Raising a lower bound a few operators at a time: 6 electrons in 7 orbitals of the molecule BCB=N

The molecule CH₅B₂N (SMILES BCB=N, with its heavy atoms numbered from the left). Its heavy atoms lie in the xy plane. Bond lengths in Å: C–B3 1.55; B3–N 1.24. We keep 6 electrons in 7 localized RHF/cc-pVDZ orbitals, and freeze the other 22. Filled in the mean field: 1 = σ(C–B3), 2 = πz(B3–N), 3 = π(B3–N). Empty: 4 = p(B1), 5 = πz*(B3–N), 6 = π*(B3–N), 7 = σ*(C–B3).

Let a_p and b_p remove an up and a down electron from orbital p, and E_pq = a_p†a_q + b_p†b_q. Then H = Σ h_pq E_pq + ½ Σ (pq|rs) (E_pq E_rs − δ_qr E_ps) is defined by these rounded integrals, with h_pq = h_qp and (pq|rs) = (qp|rs) = (rs|pq). Any others are set to zero. That can drop small repulsion integrals, apart from their mean field, which we add to h. With that and the rounding, this H is only a model of the active space. Energies are in millihartree.
h11 = −2427, h22 = −2467, h33 = −2465, h44 = −1018, h55 = −2026, h66 = −2026, h77 = −1492, h13 = −2, h14 = −138, h16 = 3, h17 = 170, h25 = 141, h34 = 57, h36 = 139, h37 = 2, h46 = −38, h47 = 63, h67 = −10
(11|11) = 637, (11|22) = 278, (11|33) = 278, (11|44) = 274, (11|55) = 386, (11|66) = 388, (11|77) = 594, (22|22) = 542, (22|33) = 493, (22|44) = 161, (22|55) = 448, (22|66) = 419, (22|77) = 289, (33|33) = 540, (33|44) = 164, (33|55) = 418, (33|66) = 449, (33|77) = 288, (44|44) = 485, (44|55) = 194, (44|66) = 202, (44|77) = 267, (55|55) = 472, (55|66) = 435, (55|77) = 393, (66|66) = 475, (66|77) = 395, (77|77) = 600
(12|12) = 6, (13|13) = 6, (14|14) = 18, (15|15) = 28, (16|16) = 28, (17|17) = 130, (23|23) = 24, (25|25) = 111, (26|26) = 11, (27|27) = 5, (34|34) = 2, (35|35) = 11, (36|36) = 111, (37|37) = 5, (46|46) = 2, (47|47) = 6, (56|56) = 20, (57|57) = 31, (67|67) = 31
(11|13) = 2, (11|14) = 65, (11|16) = −3, (11|17) = 25, (11|25) = 70, (11|34) = −2, (11|36) = 70, (11|46) = −4, (11|47) = 9, (22|14) = 19, (22|17) = −51, (22|25) = −101, (22|34) = −17, (22|36) = −87, (22|47) = −7, (33|14) = 18, (33|17) = −51, (33|25) = −87, (33|34) = −19, (33|36) = −101, (33|37) = −2, (33|47) = −6, (44|13) = −8, (44|14) = −31, (44|16) = −13, (44|17) = 26, (44|25) = 22, (44|34) = 12, (44|36) = 25, (44|37) = 5, (44|46) = −9, (44|47) = 2, (44|67) = 14, (55|14) = 32, (55|17) = −71, (55|25) = −5, (55|34) = −13, (55|36) = −9, (55|46) = −3, (55|47) = −10, (66|14) = 30, (66|17) = −71, (66|25) = −9, (66|34) = −14, (66|36) = −4, (66|46) = −4, (66|47) = −9, (77|13) = 2, (77|14) = 60, (77|16) = −3, (77|17) = 32, (77|25) = 68, (77|34) = −3, (77|36) = 69, (77|46) = −4, (77|47) = 11, (77|67) = −2
(12|15) = 12, (12|27) = −5, (12|45) = 2, (12|57) = −13, (13|14) = 2, (13|16) = 12, (13|37) = −5, (13|67) = −13, (14|16) = 2, (14|17) = 2, (14|25) = 8, (14|34) = −2, (14|36) = 7, (14|47) = 2, (14|67) = −2, (15|24) = 2, (15|27) = −11, (15|45) = 4, (15|57) = −28, (16|37) = −11, (16|46) = 3, (16|67) = −28, (17|25) = −17, (17|34) = 5, (17|36) = −17, (17|46) = 4, (17|47) = 25, (17|67) = −3, (23|26) = −7, (23|35) = −7, (23|56) = 15, (24|57) = −2, (25|34) = 4, (25|36) = 89, (25|46) = −4, (25|47) = −3, (26|35) = 11, (26|56) = 2, (27|45) = −2, (27|57) = 12, (34|36) = 5, (35|56) = 2, (36|46) = −5, (36|47) = −2, (37|67) = 12, (45|57) = −5, (46|67) = −3

E₀ is the lowest energy of this finite-basis H for 6 electrons with total spin 0. ⟨H⟩ is linear in the moments γ_pq = ⟨E_pq⟩ and Γ(pq|rs) = ⟨E_pq E_rs⟩ − δ_qr γ_ps, the spin-free one- and two-electron reduced density matrices (RDMs). As H is real, we can take the state to be real, with γ_pq = γ_qp and Γ(pq|rs) = Γ(rs|pq) = Γ(qp|sr). Minimizing ⟨H⟩ over all values of the moments that meet a chosen set of necessary conditions is a semidefinite program, and gives a lower bound (the variational 2-RDM method, or bootstrap).

Our operators are the excitations E_pq, the triplet excitations M_pq = √6 b_p†a_q, the singlet pairs S_pq = b_q a_p + b_p a_q, the triplet pairs T_pq = √6 a_q a_p, the hole pairs S† and T†, and c_p = √2 a_p and c†. The square roots only clear fractions. Averaging a state over all directions of its spin leaves γ and Γ unchanged, so we always do so, for trial states too. Then γ and Γ determine the averages of our operators' products. Normal ordering gives
⟨E_pq†E_rs⟩ = δ_pr γ_qs + Γ(qp|rs)
⟨M_pq†M_rs⟩ = 3δ_pr γ_qs − Γ(qp|rs) − 2Γ(qs|rp)
⟨S_pq†S_rs⟩ = Γ(pr|qs) + Γ(ps|qr)
⟨T_pq†T_rs⟩ = Γ(pr|qs) − Γ(ps|qr)
For holes, add 2δ_pq w_rs + 2δ_rs w_pq − δ_ps w_rq − δ_rq w_ps to each Γ(pq|rs), where w = δ − γ.

The N-representability conditions that we impose are:
- Sum rules, two for the number of electrons and one for the total spin: Σ γ_pp = 6, Σ_r Γ(pq|rr) = 5γ_pq and Σ_r Γ(pr|rq) = −γ_pq.
- Box bounds: 0 ≤ γ_pp ≤ 2, 0 ≤ Γ(pp|qq) ≤ 4, and any other γ is within ±1 and Γ within ±2.
- ⟨A†A⟩ ≥ 0 for each single operator A above.
- The square O†O has ⟨O†O⟩ ≥ 0 for every real combination O of the operators in a chosen basis, so that their moment matrix ⟨A†B⟩ is positive semidefinite. It has a block for each type of operator, and the constant 1 counts as type E. Complete blocks give the P (S, T), Q (S†, T†) and G (E, M) conditions.

This H is small enough to diagonalize, so we do that first. To make a trial state, we take the main kets of the exact lowest state, and optimize and round their amplitudes. This trial state, which we don't normalize, gives an upper bound. In its kets, pq creates the singlet pair a_p†b_q† + a_q†b_p†, and pp creates a_p†b_p†.
ψ = 200|11 22 33⟩ − 21|11 22 66⟩ − 20|11 33 55⟩ − 13|22 33 77⟩ − 11|11 25 36⟩ + 5|11 22 36⟩ + 4|11 25 33⟩ + 3|11 23 56⟩ + 3|11 25 66⟩ + 3|11 36 55⟩ + 3|11 55 66⟩ − 3|22 33 55⟩ − 3|22 33 66⟩ + 2|11 22 34⟩ − 2|11 22 46⟩ − 2|11 22 55⟩ − 2|11 33 66⟩ − 2|12 33 57⟩ − 2|13 22 67⟩ − 2|22 33 44⟩ − |11 25 34⟩ − |14 25 33⟩ + |22 66 77⟩ + |25 36 77⟩ + |33 55 77⟩
Its energy is U ≈ −8931.596, and its correlation energy, counted from its first ket, is 57. The orbitals hold 1.99, 1.96, 1.96, 0.00, 0.04, 0.04 and 0.01 electrons. By the gap we mean U minus the lower bound, and by a gain or loss a rise or fall of the lower bound. We also solve with complete blocks beforehand, and use that bound and E₀ to judge our progress and decide when to stop.

We start with the operators that come nearest to annihilating ψ, those whose ⟨A†A⟩ in ψ is under 0.1 times its average over all states with this number and spin:
Block E: all but the constant, E11, E22, E33, E41, E42, E43, E51, E52, E53, E61, E62, E63, E71, E72 and E73
Block M: all but M41, M42, M43, M51, M52, M53, M61, M62, M63, M71, M72 and M73
Block S: all but S11, S12, S13, S22, S23 and S33
Block S†: all but S44†, S45†, S46†, S47†, S55†, S56†, S57†, S66†, S67† and S77†
Block T: all but T12, T13, T15, T16, T23, T26 and T35
Block T†: all but T45†, T46†, T47†, T56†, T57† and T67†
Block c: c4, c5, c6, c7
Block c†: c1†, c2†, c3†
The bound is then −10579.

At each step we look for single operators or small groups that would rule out the current minimizer, and shortlist them, mainly by cheap estimates that use ψ. We try each candidate by solving again, and keep the one that raises the bound most per operator. Those that we show or work through are picked afterwards: the winner, and a sample that favours large gains and violations. Choices are made before rounding, and ties or very near ties are broken arbitrarily. Gains, losses and computed bounds follow from the rounded gaps, so a very small gain or loss shows as zero. Moments, matrix entries, weights and other diagnostics are each rounded from unrounded values, so they can disagree in the last digits, or show as zero when small. Numbers are computed in floating point unless they are called proved. Proved bounds are rounded outwards, and the windows between them come from the printed numbers, as do percentages. By the minimizer we mean the optimal moments, taken near their analytic centre if they aren't unique.

In tables, O combines the new operators, and perhaps some already in the basis, so that its square has a negative average at the minimizer.

Steps 1 to 3, showing only what we keep:
step | gap | add | O | ⟨O†O⟩ | in ψ | gain
1 | 1647 | E63 | E14 − E17 + E63 | −6.0 | 1.9 | 620
2 | 1027 | S11 | S11 + S44 + S47 | −12 | 3.9 | 396
3 | 631 | E52 | E14 + E34 + E52 | −6.0 | 1.9 | 333

The dual solution is a certificate: it writes ⟨H⟩ as the bound plus nonnegative terms, such as weighted squares. A term's slack is its value in ψ, so the slacks add up to the gap and show where the bound, or ψ, falls short. In a tight certificate, an operator's square can therefore have a large weight only if the operator nearly annihilates ψ. A certificate's split into squares isn't unique, so squares that we quote in different places can come from different splits.

Step 4. The gap is 298.0. We try 27 candidates, and show 13.
Terms with most slack, taking at most one from each block: 22(2 + Γ(26|35)) has 46; 22(2 − Γ(15|27)) has 44.
(a) The minimizer has Γ(26|35) = −2 (0.08 in ψ; coefficient 22 in ⟨H⟩, counting every term with this moment), Γ(22|33) = 3.55, Γ(23|32) = −1.77, Γ(25|36) = −0.28, Γ(55|66) = 0.08 and Γ(56|65) = −0.05. For O = S56 + 0.7 S23,
⟨O†O⟩ = [Γ(55|66) + Γ(56|65)] + 0.49[Γ(22|33) + Γ(23|32)] + 1.4[Γ(25|36) + Γ(26|35)] = 0.03 + 0.87 − 3.19 = −2.29, against 0.73 in ψ.
Adding S23 would constrain Γ(26|35), whose box-bound term has slack 46. It gains 42.5.
(b) The minimizer has Γ(26|35) = −2 (0.08 in ψ; coefficient 22 in ⟨H⟩). For A = S23† and B = S56†,
⟨A†A⟩ = 2 − γ22 − γ33 + Γ(22|33) + Γ(23|32) = 0.03
⟨A†B⟩ = Γ(25|36) + Γ(26|35) = −2.28, ⟨B†B⟩ = 2 − γ55 − γ66 + Γ(55|66) + Γ(56|65) = 1.80
So O = A + 0.7B has ⟨O†O⟩ = −2.3, against 0.73 in ψ.
Adding S56† would constrain Γ(26|35), whose box-bound term has slack 46. It gains 44.2.
(c) The minimizer has Γ(26|35) = −2 (0.08 in ψ; coefficient 22 in ⟨H⟩) and Γ(15|27) = 2 (0.02 in ψ; coefficient −22 in ⟨H⟩). For A = M17, B = M36 and C = M52,
⟨A†A⟩ = 3γ77 − 2Γ(11|77) − Γ(17|71) = 0.14
⟨A†B⟩ = −2Γ(13|67) − Γ(17|63) = −0.04, ⟨B†B⟩ = 3γ66 − 2Γ(33|66) − Γ(36|63) = 0.13
⟨A†C⟩ = −2Γ(15|27) − Γ(17|25) = −4.17, ⟨B†C⟩ = −Γ(25|36) − 2Γ(26|35) = 4.28, ⟨C†C⟩ = 3γ22 − 2Γ(22|55) − Γ(25|52) = 5.42
So O = A − B + 0.9C has ⟨O†O⟩ = −10, against 4.6 in ψ.
Adding M52 would constrain Γ(26|35), Γ(15|27) and Γ(15|24), whose box-bound terms have slack 46 + 44 + 8 = 98. It gains 97.3.
Gains from other candidates: E53 → 62.6; E62 → 62.2; E71 → 23.3; M41 → 23.7; M43 → 11.7; M63 → 91.0; S33 → 44.3; S44†, S55† and S77† → 65.1; S57† → 37.6; S66† → 29.7.
We keep M52, which moves an electron from πz(B3–N) to πz*(B3–N) and flips its spin.

Step 5. The gap is 200.7. We try 26 candidates, and show 12.
Slack in each block or other part of the certificate, leaving out any that rounds to zero: box bounds 139, E 23, M 14, S 16, S† 6, T† 3.
Terms with most slack: 22(2 − Γ(16|37)) has 44; 11(2 + Γ(26|26)) has 22.
(a) The minimizer has Γ(34|34) = −2 (0.00 in ψ; coefficient 2 in ⟨H⟩) and Γ(37|37) = −2 (0.00 in ψ; coefficient 5 in ⟨H⟩). For A = S33†, B = S44†, C = S55† and D = S77†,
⟨A†A⟩ = 4 − 4γ33 + 2Γ(33|33) = 0.07
⟨A†B⟩ = 2Γ(34|34) = −4, ⟨B†B⟩ = 4 − 4γ44 + 2Γ(44|44) = 3.83
⟨A†C⟩ = 2Γ(35|35) = −4, ⟨B†C⟩ = 2Γ(45|45) = 0.01, ⟨C†C⟩ = 4 − 4γ55 + 2Γ(55|55) = 3.76
⟨A†D⟩ = 2Γ(37|37) = −4, ⟨B†D⟩ = 2Γ(47|47) = 0.02, ⟨C†D⟩ = 2Γ(57|57) = 0.08, ⟨D†D⟩ = 4 − 4γ77 + 2Γ(77|77) = 3.87
So O = A + 0.4B + 0.4C + 0.4D has ⟨O†O⟩ = −7.7, against 1.9 in ψ.
Adding S44†, S55† and S77† would constrain Γ(35|35), Γ(27|27), Γ(37|37), Γ(14|34) and Γ(34|34), whose box-bound terms have slack 22 + 10 + 10 + 8 + 4 = 54. They gain 61.2, and separately they gain 11.5, 24.8 and 24.6.
(b) The minimizer has Γ(14|34) = 2 (0.00 in ψ; coefficient −4 in ⟨H⟩), Γ(11|33) = 3.65, Γ(13|31) = −1.79 and Γ(44|44) = 0.00. For O = S44 − 0.8 S13,
⟨O†O⟩ = 2Γ(44|44) + 0.64[Γ(11|33) + Γ(13|31)] − 3.2Γ(14|34) = 0.00 + 1.19 − 6.40 = −5.21, against 1.2 in ψ.
Adding S13 would constrain Γ(16|37), Γ(17|34) and Γ(14|34), whose box-bound terms have slack 44 + 20 + 8 = 72. It gains 49.8.
(c) The minimizer has Γ(37|37) = −2 (0.00 in ψ; coefficient 5 in ⟨H⟩), γ33 = 1.86, γ77 = 0.06 and Γ(37|73) = −0.05. For O = E37 + 0.6 E73,
⟨O†O⟩ = [γ77 + Γ(37|73)] + 0.36[γ33 + Γ(37|73)] + 1.2Γ(37|37) = 0.01 + 0.65 − 2.40 = −1.74, against 0.70 in ψ.
Adding E73 would constrain Γ(16|37) and Γ(37|37), whose box-bound terms have slack 44 + 10 = 54. It gains 51.4.
Gains from other candidates: E43 → 29.9; E71 → 22.3; M43 → 11.5; M63 → 48.6; M73 → 44.7; S22 → 32.5; S33 → 40.4; S44† → 11.5; S67† → 37.0.
We keep E73, which moves an electron from π(B3–N) to σ*(C–B3).

Step 6. The gap is 149.3. We try 25 candidates, and show 10.
Slack by part: box bounds 86, E 25, M 14, S 16, S† 6, T† 2.
The off-diagonal moments that lower the minimizer's energy most, relative to ψ, are Γ(22|36) = 0.31 (0.08 in ψ; coefficient −174 in ⟨H⟩), Γ(36|36) = −0.51 (−0.20 in ψ; coefficient 111 in ⟨H⟩), Γ(25|33) = 0.25 (0.06 in ψ; coefficient −174 in ⟨H⟩) and Γ(33|36) = 0.17 (0.04 in ψ; coefficient −202 in ⟨H⟩).
The minimizer has Γ(26|26) = −2 (−0.02 in ψ; coefficient 11 in ⟨H⟩), γ22 = 1.90, γ66 = 0.12, Γ(22|66) = 0.19 and Γ(26|62) = −0.10. For O = M26 − 0.7 M62,
⟨O†O⟩ = [3γ66 − 2Γ(22|66) − Γ(26|62)] + 0.49[3γ22 − 2Γ(22|66) − Γ(26|62)] + 4.2Γ(26|26) = 0.08 + 2.66 − 8.40 = −5.66, against 2.8 in ψ.
Adding M62 would constrain Γ(26|26), whose box-bound term has slack 22. It gains 21.1.
Other candidates:
add | O | ⟨O†O⟩ | in ψ | gain
E43 | E17 + E34 + E43 | −6.1 | 2.0 | 29.5
E62 | E26 + 0.7 E62 | −1.9 | 0.92 | 20.6
E71 | E34 + 0.6 E71 | −1.7 | 0.72 | 21.6
M41 | M34 + 0.6 M41 | −5.1 | 2.1 | 26.3
M43 | M34 − 0.6 M43 | −5.2 | 2.1 | 21.2
S22 | S66 + 0.7 S22 | −3.7 | 1.9 | 32.5
S44† | S33† + 0.6 S44† | −3.4 | 1.5 | 11.3
S66† | S22† + 0.6 S66† | −3.5 | 1.4 | 27.5
S66†, S77† | S22† + 0.5 S66† + 0.5 S77† | −6.1 | 2.0 | 42.1
We keep S22, which takes a singlet pair from πz(B3–N). To see why S55 and S22 go together, note that S55|11 33 55⟩ = S22|11 22 33⟩. These kets have amplitudes −20 and 200 in ψ, so they cancel in S55 + 0.1 S22. Its square averages to 0.0037 in ψ, against 0.042 for S55 alone. The new certificate has S22 in the square of S55 + 0.91 S66 − 0.84 S17 + 0.21 S22 + …, with weight 15, and its cross terms with S22 supply all of the coefficient 11 of Γ(26|26) in ⟨H⟩.

Step 7. The gap is 116.8. We try 24 candidates, and show 10.
(a) The minimizer has Γ(17|34) = −2 (0.00 in ψ; coefficient 10 in ⟨H⟩), Γ(11|33) = 3.66, Γ(13|31) = −1.80, Γ(14|37) = −0.06, Γ(44|77) = 0.00 and Γ(47|74) = 0.00. For O = T47 − 0.3 T13,
⟨O†O⟩ = [Γ(44|77) − Γ(47|74)] + 0.09[Γ(11|33) − Γ(13|31)] − 0.6[Γ(14|37) − Γ(17|34)] = 0.00 + 0.49 − 1.16 = −0.67, against 0.53 in ψ.
Adding T13 would constrain Γ(17|34), whose box-bound term has slack 20. It gains 15.1.
(b) The minimizer has Γ(34|34) = −2 (0.00 in ψ; coefficient 2 in ⟨H⟩), γ33 = 1.86, γ44 = 0.05, γ77 = 0.06, Γ(17|43) = −0.01, Γ(17|71) = 0.00 and Γ(34|43) = −0.01. For O = E17 + E34 + E43,
⟨O†O⟩ = [γ77 + Γ(17|71)] + [γ44 + Γ(34|43)] + [γ33 + Γ(34|43)] + 2Γ(17|43) + 2Γ(17|34) + 2Γ(34|34) = 0.06 + 0.04 + 1.85 − 0.02 − 4.00 − 4.00 = −6.07, against 2.0 in ψ.
Adding E43 would constrain Γ(17|34), Γ(14|34) and Γ(34|34), whose box-bound terms have slack 20 + 8 + 4 = 32. It gains 29.6.
(c) The minimizer has Γ(33|33) = 1.75 and Γ(44|44) = 0.00. For O = S44 + 0.7 S33,
⟨O†O⟩ = 2Γ(44|44) + 0.98Γ(33|33) + 2.8Γ(34|34) = 0.00 + 1.72 − 5.60 = −3.88, against 1.9 in ψ.
Adding S33 would constrain Γ(35|35) and Γ(34|34), whose box-bound terms have slack 22 + 4 = 26. It gains 29.6.
Gains from other candidates: M41 → 26.6; M43 → 21.9; M53 → 21.1; S13 → 28.5; S55† → 24.0; S66† → 5.9; T47† → 7.7.
We keep E43, which moves an electron from π(B3–N) to p(B1).

If a square averages to −v at the minimizer, forcing it up to zero should raise the bound by about kv²/2, where k is its stiffness. A new operator often gains more than that, since it allows other squares too. One extra solve gives the stiffness of every square: 1/k = gᵀ(∇²Φ)⁻¹g, where g is the gradient of that average with respect to the independent moments, and Φ = −μ Σ log det is the interior-point solver's barrier, summed over the blocks and scalar inequalities, at the central path's point with μ = gap/200. These estimates can be a poor guide, so we leave them out at steps where box bounds account for much of the gap.

Step 8. The gap is 87.2. We try 25 candidates, and show 12.
Terms with most slack: 11(2 + Γ(35|35)) has 22; the square of E36 + 0.78 E25 + 0.41 E63 − 0.37 E17 + … with weight 133 has 17; the square of S77 + 0.26 S55 + 0.26 S66 + 0.24 S11 + … with weight 124 has 15.
(a) The minimizer has Γ(16|37) = 0.30 (0.02 in ψ; coefficient −22 in ⟨H⟩), Γ(37|73) = −0.057 (−0.01 in ψ; coefficient 5 in ⟨H⟩), γ11 = 1.91, γ77 = 0.067 and Γ(16|61) = −0.07. For O = E37 − 0.2 E61,
⟨O†O⟩ = [γ77 + Γ(37|73)] + 0.04[γ11 + Γ(16|61)] − 0.4Γ(16|37) = 0.010 + 0.074 − 0.120 = −0.036, against 0.071 in ψ.
Adding E61 would give the enlarged matrix the lowest eigenvalue −0.077, whose eigenvector's square has stiffness 420, which suggests a gain of 1.2. It gains 2.7.
(b) The minimizer has Γ(35|35) = −2 (−0.02 in ψ; coefficient 11 in ⟨H⟩), Γ(33|33) = 1.77 and Γ(55|55) = 0.08. For O = S55 + 0.7 S33,
⟨O†O⟩ = 2Γ(55|55) + 0.98Γ(33|33) + 2.8Γ(35|35) = 0.16 + 1.73 − 5.60 = −3.71, against 1.9 in ψ.
Adding S33 would give eigenvalue −2.7 and stiffness 58, so we expect 211, except that a gain can't exceed the gap. It gains 25.7.
(c) The minimizer has γ33 = 1.87 and γ55 = 0.09. For O = S33† + 0.6 S55†,
⟨O†O⟩ = [4 − 4γ33 + 2Γ(33|33)] + 0.36[4 − 4γ55 + 2Γ(55|55)] + 2.4Γ(35|35) = 0.06 + 1.37 − 4.80 = −3.37, against 1.4 in ψ.
Adding S55† would give eigenvalue −2.5 and stiffness 72, so we expect 225, except that a gain can't exceed the gap. It gains 24.1.
Gains from other candidates: E51 → 3.7; E53 → 19.9; E71 → 5.7; M53 → 21.2; M73 → 1.3; S12 → 4.8; S13 → 4.4; S56† → 2.5; S77† → 5.1.
We keep S33, which takes a singlet pair from π(B3–N). Note that S66|11 22 66⟩ = S33|11 22 33⟩. These kets have amplitudes −21 and 200 in ψ, so they cancel in S66 + 0.1 S33. Its square averages to 0.0037 in ψ, against 0.046 for S66 alone. The new certificate has S33 in the square of S66 + 0.59 S55 + 0.44 S77 + 0.19 S33 + …, with weight 25, and its cross terms with S33 supply all of the coefficient 11 of Γ(35|35) in ⟨H⟩.

Step 9. The gap is 61.5. We try 30 candidates, and show 10.
Terms with most slack: the square of S77 + 0.26 S66 + 0.25 S55 + 0.24 S11 + … with weight 129 has 14; the square of E36 + 0.89 E25 − 0.43 E17 + 0.4 E63 + … with weight 113 has 14; the square of M17 − 0.96 M25 − 0.94 M36 + 0.42 M52 + … with weight 13 has 9.
(a) The minimizer has Γ(25|33) = 0.25 (0.06 in ψ; coefficient −174 in ⟨H⟩) and Γ(33|33) = 1.79 (1.94 in ψ). For A = E25, B = E33, C = E11 and D = E63,
⟨A†A⟩ = γ55 + Γ(25|52) = 0.12
⟨A†B⟩ = Γ(25|33) = 0.253, ⟨B†B⟩ = γ33 + Γ(33|33) = 3.67
⟨A†C⟩ = Γ(11|25) = 0.117, ⟨B†C⟩ = Γ(11|33) = 3.69, ⟨C†C⟩ = γ11 + Γ(11|11) = 3.75
⟨A†D⟩ = Γ(25|36) = −0.40, ⟨B†D⟩ = Γ(33|36) = 0.08, ⟨C†D⟩ = Γ(11|36) = 0.05, ⟨D†D⟩ = γ33 + Γ(36|63) = 1.92
So O = A − 0.8B + 0.7C + 0.2D has ⟨O†O⟩ = −0.16, against 0.088 in ψ.
Adding E11 and E33 would give eigenvalue −0.18 and stiffness 400, so we expect 6.5. They gain 25.5, and separately they gain 0.5 and 2.4.
(b) The minimizer has Γ(15|27) = 0.43 (0.02 in ψ; coefficient −22 in ⟨H⟩) and Γ(16|37) = 0.30 (0.02 in ψ; coefficient −22 in ⟨H⟩). For A = M17, B = M52 and C = M63,
⟨A†A⟩ = 3γ77 − 2Γ(11|77) − Γ(17|71) = 0.199
⟨A†B⟩ = −2Γ(15|27) − Γ(17|25) = −0.88, ⟨B†B⟩ = 3γ22 − 2Γ(22|55) − Γ(25|52) = 5.61
⟨A†C⟩ = −2Γ(16|37) − Γ(17|36) = −0.85, ⟨B†C⟩ = −2Γ(23|65) − Γ(25|63) = 0.02, ⟨C†C⟩ = 3γ33 − 2Γ(33|66) − Γ(36|63) = 5.53
So O = A + 0.2B + 0.15C has ⟨O†O⟩ = −0.058, against 0.35 in ψ.
Adding M63 would give eigenvalue −0.35 and stiffness 92, so we expect 5.6. It gains 6.9.
Gains from other candidates: the constant → 1.4; E11, E22 and E33 → 35.3; E71 → 5.8; M42 → 1.0; M71 → 10.8; S12 → 4.9; S55† and S77† → 7.9; S77† → 4.8.
We keep E11 and E33. The sum E11 + E77 counts the electrons in σ(C–B3) and σ*(C–B3) together, and that number fluctuates much less than its parts: its variance is 0.0022 in ψ, against 0.020 for E11 alone. The new certificate has E11 in the square of E36 + 0.8 E25 − 0.77 E33 + 0.73 E11 + 0.63 E77 + …, with weight 105.

Step 10. The gap is 36.0. We try 28 candidates, and show 9.
Slack by part: E 13.4, M 9.4, S 8.7, S† 3.0, T 0.2, T† 1.3.
Terms with most slack: the square of S77 + 0.3 S66 + 0.27 S55 + 0.19 S11 + … with weight 155 has 8; the square of M25 − 0.97 M66 − 0.91 M17 + 0.9 M36 + … with weight 20 has 6.
(a) The minimizer has Γ(15|27) = 0.30 (0.02 in ψ; coefficient −22 in ⟨H⟩) and Γ(17|17) = −0.25 (−0.13 in ψ; coefficient 130 in ⟨H⟩). For A = M17, B = M52 and C = M71,
⟨A†A⟩ = 3γ77 − 2Γ(11|77) − Γ(17|71) = 0.099
⟨A†B⟩ = −2Γ(15|27) − Γ(17|25) = −0.63, ⟨B†B⟩ = 3γ22 − 2Γ(22|55) − Γ(25|52) = 5.75
⟨A†C⟩ = −3Γ(17|17) = 0.76, ⟨B†C⟩ = −2Γ(12|57) − Γ(17|52) = −0.04, ⟨C†C⟩ = 3γ11 − 2Γ(11|77) − Γ(17|71) = 5.89
So O = A + 0.1B − 0.1C has ⟨O†O⟩ = −0.062, against 0.056 in ψ.
Adding M71 would give eigenvalue −0.20 and stiffness 300, so we expect 6.0. It gains 6.6.
(b) The minimizer has γ33 = 1.911 (1.96 in ψ), Γ(11|11) = 1.935 (1.99 in ψ), γ77 = 0.0341 (0.009 in ψ), γ11 = 1.9652, Γ(11|33) = 3.798, Γ(11|77) = 0.001, Γ(33|33) = 1.87, Γ(33|77) = 0.051 and Γ(77|77) = 0.033. For O = E11 + 0.8 E77 − 0.4 E33 − 1.3,
⟨O†O⟩ = [γ11 + Γ(11|11)] + 0.64[γ77 + Γ(77|77)] + 0.16[γ33 + Γ(33|33)] + 1.69 + 1.6Γ(11|77) − 0.8Γ(11|33) − 2.6γ11 − 0.64Γ(33|77) − 2.08γ77 + 1.04γ33 = 6.238 (diagonal) − 6.262 (cross terms) = −0.024, against 0.020 in ψ.
Adding the constant would give eigenvalue −0.013 and stiffness 26000, so we expect 2.2. It gains 9.8.
Gains from other candidates: E22 → 9.8; E62 → 0.3; M63 → 5.7; M73 → 0.7; S12 → 3.1; S13 → 3.2; S77† → 4.4.
We keep the constant.

Step 11. The gap is 26.21. We try 27 candidates, and show 12.
Slack by part: E 12.1, M 6.5, S 6.3, S† 0.6, T 0.1, T† 0.6.
Terms with most slack: the square of S77 + 0.35 S66 + 0.34 S55 + 0.18 S44 + … with weight 148 has 6; the square of M25 − 0.98 M17 + 0.96 M36 − 0.68 M66 + … with weight 20 has 5.
(a) The minimizer has Γ(26|35) = −0.17 (0.08 in ψ; coefficient 22 in ⟨H⟩) and Γ(22|33) = 3.77 (3.86 in ψ). For A = S23† and B = S56†,
⟨A†A⟩ = 2 − γ22 − γ33 + Γ(22|33) + Γ(23|32) = 0.02
⟨A†B⟩ = Γ(25|36) + Γ(26|35) = −0.48, ⟨B†B⟩ = 2 − γ55 − γ66 + Γ(55|66) + Γ(56|65) = 1.89
So O = A + 0.2B has ⟨O†O⟩ = −0.10, against 0.027 in ψ.
Adding S56† would give eigenvalue −0.10 and stiffness 260, so we expect 1.3. It gains 1.43.
(b) The minimizer has Γ(15|27) = 0.22 (0.02 in ψ; coefficient −22 in ⟨H⟩) and Γ(17|17) = −0.21 (−0.13 in ψ; coefficient 130 in ⟨H⟩). For A = M17, B = M25, C = M71 and D = M52,
⟨A†A⟩ = 3γ77 − 2Γ(11|77) − Γ(17|71) = 0.048
⟨A†B⟩ = −2Γ(12|57) − Γ(17|52) = −0.043, ⟨B†B⟩ = 3γ55 − 2Γ(22|55) − Γ(25|52) = 0.09
⟨A†C⟩ = −3Γ(17|17) = 0.64, ⟨B†C⟩ = −2Γ(15|27) − Γ(17|25) = −0.48, ⟨C†C⟩ = 3γ11 − 2Γ(11|77) − Γ(17|71) = 5.91
⟨A†D⟩ = −2Γ(15|27) − Γ(17|25) = −0.48, ⟨B†D⟩ = −3Γ(25|25) = 0.54, ⟨C†D⟩ = −2Γ(12|57) − Γ(17|52) = −0.04, ⟨D†D⟩ = 3γ22 − 2Γ(22|55) − Γ(25|52) = 5.77
So O = A − 0.6B − 0.2C + 0.1D has ⟨O†O⟩ = −0.10, against 0.11 in ψ.
Adding M71 would give eigenvalue −0.13 and stiffness 550, so we expect 4.6. It gains 5.82.
Gains from other candidates: E71 → 4.78; M51 → 0.67; M62 → 1.74; M63 → 5.25; M63 and M71 → 11.53; M73 → 0.47; S13 → 2.24; S23 → 3.93; S57† → 0.16; S66† → 1.25.
We keep M71, which moves an electron from σ(C–B3) to σ*(C–B3) and flips its spin. Note that M17|22 33 77⟩ = −M71|11 22 33⟩. These kets have amplitudes −13 and 200 in ψ, so they cancel in M17 − 0.065 M71. Its square averages to 0.0013 in ψ, against 0.026 for M17 alone. The new certificate has M71 in the square of M17 − 0.23 M77 − 0.16 M36 − 0.09 M71 + …, with weight 189, and its cross terms with M71 supply 104 of the coefficient 130 of Γ(17|17) in ⟨H⟩.

Step 12. The gap is 20.39. We try 25 candidates.
Off the diagonal, the energy is lowered most by Γ(25|36) = −0.30 (−0.24 in ψ; coefficient 178 in ⟨H⟩), Γ(36|36) = −0.26 (−0.20 in ψ; coefficient 111 in ⟨H⟩), Γ(26|35) = −0.21 (0.08 in ψ; coefficient 22 in ⟨H⟩) and γ36 = 0.009 (0.032 in ψ; coefficient 278 in ⟨H⟩).
As a check, we then solve for each operator not yet in block E, with these gains: E22 → 0.00; E41 → 0.32; E42 → 0.01; E51 → 1.25; E53 → 0.99; E61 → 1.21; E62 → 0.77; E71 → 2.83; E72 → 0.01.
And for each not yet in block M: M41 → 0.15; M42 → 0.01; M43 → 0.10; M51 → 0.65; M53 → 1.78; M61 → 0.51; M62 → 1.88; M63 → 5.71; M72 → 0.00; M73 → 0.17.
And for each not yet in block S: S12 → 0.04; S13 → 0.99; S23 → 4.66.
And for each not yet in block S†: S44† → 0.00; S45† → 0.00; S46† → 0.01; S47† → 0.01; S55† → 0.91; S56† → 1.52; S57† → 0.00; S66† → 1.50; S67† → 0.03; S77† → 0.05.
And for each not yet in block T: T12 → 0.00; T13 → 0.06; T15 → 0.00; T16 → 0.01; T23 → 0.00; T26 → 0.00; T35 → 0.00.
And for each not yet in block T†: T45† → 0.00; T46† → 0.00; T47† → 0.00; T56† → 0.04; T57† → 0.00; T67† → 0.00.
The best of these is also the best of our candidates. We keep M63, which moves an electron from π(B3–N) to π*(B3–N) and flips its spin. Note that M36|11 22 66⟩ = −M63|11 22 33⟩. These kets have amplitudes −21 and 200 in ψ, so they cancel in M36 − 0.1 M63. Its square averages to 0.0061 in ψ, against 0.070 for M36 alone.

Step 13. The gap is 14.68. We try 25 candidates, and show 9.
Slack by part: E 7.8, M 1.7, S 4.3, S† 0.6, T 0.1, T† 0.2.
Terms with most slack: the square of S66 + 0.99 S55 + 0.47 S77 + 0.42 S44 + … with weight 31 has 3.6; the square of E11 − 0.98 E17 + 0.97 E77 − 2.11 + … with weight 80 has 3.5; the square of M17 − 0.31 M77 + 0.24 M55 − 0.22 M11 + … with weight 149 has 1.0.
(a) The minimizer has Γ(15|15) = −0.18 (−0.03 in ψ; coefficient 28 in ⟨H⟩), Γ(22|22) = 1.911 (1.945 in ψ), γ11 = 1.983, γ22 = 1.947, γ55 = 0.05, Γ(11|11) = 1.981, Γ(12|12) = −0.003, Γ(25|25) = −0.208 and Γ(55|55) = 0.04. For O = S22† + 0.9 S11† + 0.2 S55†,
⟨O†O⟩ = [4 − 4γ22 + 2Γ(22|22)] + 0.81[4 − 4γ11 + 2Γ(11|11)] + 0.04[4 − 4γ55 + 2Γ(55|55)] + 3.6Γ(12|12) + 0.8Γ(25|25) + 0.72Γ(15|15) = 0.034 + 0.024 + 0.155 − 0.011 − 0.166 − 0.130 = −0.094, against 0.048 in ψ.
Adding S55† would give eigenvalue −0.063 and stiffness 410, so we expect 0.81. It gains 1.08.
(b) The minimizer has Γ(17|25) = 0.09 (0.02 in ψ; coefficient −34 in ⟨H⟩) and Γ(57|75) = −0.0020 (0.0002 in ψ; coefficient 31 in ⟨H⟩). For A = S57 and B = S12,
⟨A†A⟩ = Γ(55|77) + Γ(57|75) = 0.0002
⟨A†B⟩ = Γ(15|27) + Γ(17|25) = 0.099, ⟨B†B⟩ = Γ(11|22) + Γ(12|21) = 1.94
So O = A − 0.05B has ⟨O†O⟩ = −0.0049, against 0.0019 in ψ.
Adding S12 would give eigenvalue −0.0090 and stiffness 2100, so we expect 0.09. It gains 0.16.
(c) The minimizer has Γ(17|34) = −0.094 (0.00 in ψ; coefficient 10 in ⟨H⟩), Γ(17|17) = −0.161 (−0.129 in ψ; coefficient 130 in ⟨H⟩), γ44 = 0.005, γ77 = 0.015, Γ(17|43) = −0.003, Γ(17|71) = −0.001 and Γ(34|43) = −0.001. For O = E34 + 0.9 E17 + 0.1 E71,
⟨O†O⟩ = [γ44 + Γ(34|43)] + 0.81[γ77 + Γ(17|71)] + 0.01[γ11 + Γ(17|71)] + 1.8Γ(17|43) + 0.2Γ(17|34) + 0.18Γ(17|17) = 0.0040 + 0.0113 + 0.0198 − 0.0054 − 0.0188 − 0.0290 = −0.0181, against 0.0039 in ψ.
Adding E71 would give eigenvalue −0.023 and stiffness 6200, so we expect 1.6. It gains 2.51.
Gains from other candidates: E61 → 0.86; M43 → 0.07; S23 → 1.53; S55† and S66† → 2.41; S56† → 0.02; S66† → 1.04.
We keep E71, which moves an electron from σ(C–B3) to σ*(C–B3). Note that E17|22 33 77⟩ = E71|11 22 33⟩. These kets have amplitudes −13 and 200 in ψ, so they cancel in E17 + 0.065 E71. Its square averages to 0.00044 in ψ, against 0.0087 for E17 alone.

Step 14. The gap is 12.17. We try 25 candidates, and show 8.
Off the diagonal, the energy is lowered most by Γ(25|36) = −0.30 (−0.24 in ψ; coefficient 178 in ⟨H⟩), Γ(15|15) = −0.19 (−0.03 in ψ; coefficient 28 in ⟨H⟩), Γ(16|16) = −0.18 (−0.03 in ψ; coefficient 28 in ⟨H⟩) and Γ(11|14) = −0.012 (0.000 in ψ; coefficient 130 in ⟨H⟩).
add | lowest eigenvector of the enlarged matrix | eigenvalue −v | eigenvector's square in ψ | k | kv²/2 | gain
E51 | 0.9 E15 − 0.3 E27 + 0.2 E24 + 0.1 E51 + … | −0.020 | 0.015 | 2000 | 0.40 | 1.02
E61 | 0.9 E16 − 0.2 E37 + 0.2 E14 + 0.1 E61 + … | −0.018 | 0.015 | 4200 | 0.68 | 0.98
M62 | M35 − 0.1 M24 − 0.09 M62 − 0.09 M26 + … | −0.036 | 0.0062 | 620 | 0.40 | 0.53
S23 | S56 + 0.1 S23 + 0.1 S45 + 0.06 S35 + … | −0.033 | 0.0055 | 1600 | 0.87 | 1.63
S55† | 0.7 S22† + 0.6 S11† + 0.3 S33† + 0.1 S55† + … | −0.063 | 0.031 | 410 | 0.81 | 1.10
S55†, S66† | 0.7 S11† + 0.5 S22† + 0.5 S33† + 0.1 S55† + … | −0.11 | 0.034 | 320 | 1.9 | 2.62
S66† | 0.7 S33† + 0.6 S11† + 0.3 S22† + 0.1 S66† + … | −0.062 | 0.029 | 450 | 0.86 | 1.04
S77† | 0.6 S11† − 0.5 S22† − 0.5 S33† + 0.05 S77† + … | −0.0025 | 0.016 | 1000 | <0.01 | 0.01
We keep S23, which takes a singlet pair from πz(B3–N) and π(B3–N).

Step 15. The gap is 10.54. We try 25 candidates, and show 6.
Terms with most slack: the square of S66 + S55 + 0.39 S44 + 0.28 S77 + … with weight 40 has 3.0; the square of E11 + 0.93 E77 + 0.6 E25 − 2.07 + … with weight 297 has 1.9; the square of M17 + 0.48 M55 + 0.45 M66 − 0.26 M77 + … with weight 111 has 0.9.
add | eigenvector | −v | in ψ | k | kv²/2 | gain
E41 | 0.5 E25 + 0.5 E14 + 0.5 E36 + 0.05 E41 + … | −0.0052 | 0.0088 | 17000 | 0.23 | 0.46
S12 | 0.7 S45 − 0.7 S57 + 0.2 S56 + 0.06 S12 + … | −0.0074 | 0.0046 | 3900 | 0.11 | 0.22
S55† | 0.8 S22† + 0.5 S11† + 0.3 S33† + 0.1 S55† + … | −0.051 | 0.025 | 120 | 0.16 | 0.80
S55†, S66† | 0.6 S11† + 0.6 S33† + 0.6 S22† + 0.1 S55† + … | −0.094 | 0.023 | 280 | 1.2 | 1.91
S66† | 0.8 S33† + 0.5 S11† + 0.3 S22† + 0.1 S66† + … | −0.050 | 0.023 | 420 | 0.53 | 0.77
T56† | T23† + 0.1 T12† + 0.06 T56† − 0.04 T26† + … | −0.014 | 0.0030 | 1300 | 0.13 | 0.19
We keep S55† and S66†. The new certificate has S55† in the square of S11† + 0.74 S22† + 0.52 S33† + 0.14 S55† + …, with weight 21, and its cross terms with S55† supply 12 of the coefficient 28 of Γ(15|15) in ⟨H⟩.

Step 16. The gap is 8.63. We try 25 candidates, and show 8.
Slack by part: E 4.2, M 1.6, S 1.4, S† 1.3, T 0.1.
Off the diagonal, the energy is lowered most by Γ(25|36) = −0.28 (−0.24 in ψ; coefficient 178 in ⟨H⟩), Γ(17|17) = −0.149 (−0.129 in ψ; coefficient 130 in ⟨H⟩) and Γ(15|15) = −0.12 (−0.03 in ψ; coefficient 28 in ⟨H⟩).
add | eigenvector | −v | in ψ | k | kv²/2 | gain
E51 | 0.8 E15 − 0.4 E27 + 0.3 E24 + 0.07 E51 + … | −0.010 | 0.0068 | 5500 | 0.28 | 0.44
E72 | 0.8 E15 − 0.5 E24 + 0.3 E26 − 0.03 E72 + … | −0.0018 | 0.0026 | 3400 | 0.01 | 0.01
M51 | 0.8 M24 − 0.5 M27 + 0.4 M15 − 0.05 M51 + … | −0.0028 | 0.010 | 800 | <0.01 | 0.01
M72 | 0.8 M24 − 0.3 M27 − 0.3 M15 − 0.024 M72 + … | −0.0029 | 0.0065 | 1100 | <0.01 | 0.01
S12 | 0.7 S45 − 0.6 S57 + 0.3 S56 + 0.07 S12 + … | −0.0074 | 0.0049 | 3100 | 0.08 | 0.12
S13 | 0.7 S67 + 0.6 S44 − 0.3 S46 − 0.06 S13 + … | −0.0054 | 0.0040 | 2500 | 0.04 | 0.12
S77† | S11† + 0.2 S25† + 0.2 S36† + 0.07 S77† + … | −0.021 | 0.014 | 6100 | 1.3 | 1.33
T56† | T23† + 0.07 T56† + 0.06 T12† − 0.04 T26† + … | −0.017 | 0.0032 | 1500 | 0.22 | 0.25
We keep S77†, which puts a singlet pair into σ*(C–B3).

Step 17. The gap is 7.30. We try 25 candidates, and show 8.
Terms with most slack: the square of E11 + 0.94 E77 + 0.76 E25 − 2.12 + … with weight 217 has 1.6; the square of M17 − 0.33 M11 + 0.23 M55 − 0.22 M25 + … with weight 119 has 0.7; the square of S11† + 0.09 S22† + 0.09 S33† + 0.08 S25† + … with weight 102 has 0.6.
add | eigenvector | −v | in ψ | k | kv²/2 | gain
E41 | 0.5 E14 + 0.5 E36 + 0.5 E25 + 0.05 E41 + … | −0.0055 | 0.0085 | 15000 | 0.23 | 0.50
E41, E61 | 0.5 E14 + 0.5 E16 − 0.5 E37 + 0.4 E25 + … | −0.0086 | 0.0090 | 6300 | 0.23 | 0.66
E61 | 0.7 E37 − 0.5 E16 − 0.4 E14 − 0.05 E61 + … | −0.0046 | 0.0042 | 8200 | 0.09 | 0.14
M43 | 0.7 M36 − 0.3 M14 − 0.3 M66 − 0.03 M43 + … | −0.0032 | 0.0053 | 3400 | 0.02 | 0.08
M53 | M26 − 0.2 M35 − 0.07 M53 + 0.07 M12 + … | −0.018 | 0.0030 | 1600 | 0.26 | 0.28
M62 | M35 − 0.2 M26 − 0.1 M24 − 0.07 M62 + … | −0.017 | 0.0029 | 1400 | 0.20 | 0.29
S56† | S23† + 0.09 S56† − 0.07 S26† + 0.06 S12† + … | −0.016 | 0.0008 | 3100 | 0.40 | 0.37
T56† | T23† + 0.07 T56† + … | −0.023 | 0.0038 | 2000 | 0.53 | 0.59
We keep T56†, which puts a triplet pair into πz*(B3–N) and π*(B3–N).

Steps 18 to 20, showing only what we keep:
step | gap | add | O | ⟨O†O⟩ | in ψ | gain
18 | 6.71 | E41 | E14 + 0.7 E25 + 0.2 E66 + 0.1 E52 + 0.1 E63 + 0.05 E41 | −0.0034 | 0.0060 | 0.46
19 | 6.25 | S44† | S11† + 0.07 S77† + 0.03 S44† + 0.03 S55† + 0.03 S66† | −0.0022 | 0.0038 | 0.24
20 | 6.01 | E51 | E24 + 0.9 E15 − 0.9 E27 + 0.1 E51 | −0.016 | 0.014 | 0.18

With 22 operators added, the bound is −8937.43 and the gap is 5.83. We stop here to keep the program small.

To judge what completing one block would gain, we can add up kv²/2 over the negative eigenvectors that it would have at the last minimizer:
block | lowest eigenvalue | Σ kv²/2 | gain
E | −0.0044 | 0.17 | 0.44
M | −0.016 | 0.25 | 0.42
S | −0.0053 | 0.11 | 0.22
S† | −0.0075 | 0.16 | 0.38
T | −0.00092 | <0.01 | 0.03
T† | −0.00023 | <0.01 | 0.01
Completing every block, which gives all of P, Q and G, would leave a gap of 4.67. Adding the T1 and T2 conditions as well, ⟨O†O + OO†⟩ ≥ 0 for every cubic O, would leave 0.902.

A cheaper search takes the candidate with the highest score per operator at each step, without trying the others. Let −v be the lowest eigenvalue that the candidate's block would have at the minimizer, and s the average in ψ of that eigenvector's square. To offset the factors √6, we divide the violations in blocks M, T and T† by 3 before comparing them. From the same start, each score picks up to 13 operators, and stops sooner if it finds no candidate that fits. These are its picks, and the gap after each:
By the violation v: S11 → 1236; S33 → 977; S22 → 749; S13 → 655; S12 → 553; S23 → 469; E52 → 159.0; E63 → 64.5; E43 → 46.1; E22 → 40.0; E11 → 23.89; S66† → 20.19; S55† → 19.15.
By the relative violation v/(v + s): S13 → 1542; S12 → 1437; E52 → 880; S46† → 853; S11 → 467; T16 → 466; S33 → 248.0; S23 → 193.8; E63 → 102.7; S56† → 102.4; S22 → 63.2; E71 → 43.3; S77† → 41.2.
By their product v²/(v + s): S11 → 1236; S33 → 977; S13 → 883; S22 → 655; S12 → 553; S23 → 469; E52 → 159.0; E63 → 64.5; E71 → 44.6; E22 → 38.6; E11 → 21.82; S66† → 18.11; E33 → 12.90.
The search above left 14.68 after 13 operators.

The sum-of-squares certificate for the conditions that we chose, rounded to rational numbers and verified in exact arithmetic, proves E₀ ≥ −8937.43. These are some of its main squares:
weight | operator | slack
226 | E11 + 0.94 E77 + 0.69 E44 − 2.25 + … | 0.9
158 | E17 − 0.29 E14 − 0.28 E25 − 0.24 E36 + … | 0.4
125 | E36 − 0.31 E33 − 0.26 E14 + 0.55 + … | 0.4
122 | M17 − 0.18 M11 + 0.13 M14 − 0.12 M77 + … | 0.4
86 | E25 − 0.37 E14 + 0.31 E66 − 0.33 + … | 0.2
31 | M36 + 0.87 M25 − 0.22 M66 + 0.16 M74 + … | 0.2
The sum E11 + E77 counts the electrons in σ(C–B3) and σ*(C–B3) together, and that number fluctuates much less than its parts: its variance is 0.0022 in ψ, against 0.017 for E77 alone.

With the trial state, we have proved −8937.43 ≤ E₀ ≤ −8931.59, a window of 5.84, or 10% of ψ's correlation energy. Our earlier diagonalization gave E₀ ≈ −8932.27, so the lower bound is off by 5.16 and the upper by 0.68.